The second light-hole miniband of a GaAs/AlGaAs superlattice with three layers in 15 nm

At zero in-plane momentum, a light hole's envelope u(z) has H = −(d/dz) p (d/dz) + V, with p = (38.1/m) meV nm² for a relative mass m. These model layers repeat without end:

layer | material | d (nm) | V (meV) | m
1 | Al0.2Ga0.8As | 3 | 100 | 0.11
2 | GaAs | 8 | 0 | 0.09
3 | Al0.1Ga0.9As | 4 | 50 | 0.1

Enclose miniband 2 for all Bloch vectors, in meV.

All bounds are rounded outwards (lower ones down, upper ones up). Widths, gaps and percentages come from the printed bounds.

A free (Neumann) cut lets u jump, so it can only lower the levels. A hard (Dirichlet) one forces u = 0, and can only raise them. Neither leaves any dependence on the Bloch vector. Cutting all three interfaces leaves boxes with levels V + p(jπ/d)², from j = 0 if free and j = 1 if hard. Here p ≈ 346.36, 423.33, 381.00 and pπ²/d² ≈ 379.83, 65.283, 235.02. Rounded outwards, the free levels start 0, 50, 65 and the hard ones 66, 262, 286.

Each level is certified by a count. A layer's solution with end values u and w gives ⟨H − E⟩ = a(u² + w²) − 2buw, where q = √(|E − V|/p), a = pq cot qd and b = pq/sin qd (hyperbolic if E < V). Adding these forms gives an exact Schur complement, a cyclic matrix in which neighbouring interfaces couple by −b (the last by +b if u is antiperiodic). So the levels below E number Σ ⌊qd/π⌋, over layers with E > V, plus that matrix's negative pivots (Wittrick–Williams).

By Floquet theory the bottom of miniband 2 is the second antiperiodic level. At E = 68, with p and q unrounded in the later columns:

layer | E − V | q | qd | a | b
1 | −32 | 0.3040 | 0.912 | 145.81 | 100.88
2 | 68 | 0.4008 | 3.206 | 2618.68 | −2624.17
3 | 18 | 0.2174 | 0.869 | 69.95 | 108.40

From the interface before layer 1, the diagonal is 215.76, 2764.49, 2688.63 and the corner entry 108.40. These rounded entries have pivots 216, 2717, 1.1, of the same signs as the exact ones, so the count is 1 + 0 = 1 and the bottom is above 68.

The top of miniband 2 is the second periodic level. At E = 94.1:

layer | E − V | q | qd | a | b
1 | −5.9 | 0.1305 | 0.392 | 121.295 | 112.556
2 | 94.1 | 0.4715 | 3.772 | 273.647 | −338.701
3 | 44.1 | 0.3402 | 1.361 | 27.618 | 132.532

From the interface before layer 1, the diagonal is 148.913, 394.942, 301.265 and the corner entry −132.532. These rounded entries have pivots 149, 310, −0.30, of the same signs as the exact ones, so the count is 1 + 1 = 2 and the top is below 94.1.

Bisecting on the same count gives the levels for each choice of cut:

cut at | bottom ≥ | top ≤ | excess over the last row's width | time
every interface | 50 | 262 | 716% | –
middle of layer 1 only | 68.0 | 95.1 | 4.3% | 17 ms on average
middle of layer 2 only | 26.5 | 100.8 | 186% | –
middle of layer 3 only | 68.0 | 106.5 | 48% | –
no cut | 68.09 | 94.07 | – | 18 ms

With no cut, the bottom is also at most 68.10 and the top at least 94.06, so the width lies in [25.96, 25.98]. Miniband 1 ends in [24.96, 24.97], so the gap below lies in [43.12, 43.14]. Miniband 3 starts in [119.02, 119.03], so the gap above lies in [24.95, 24.97].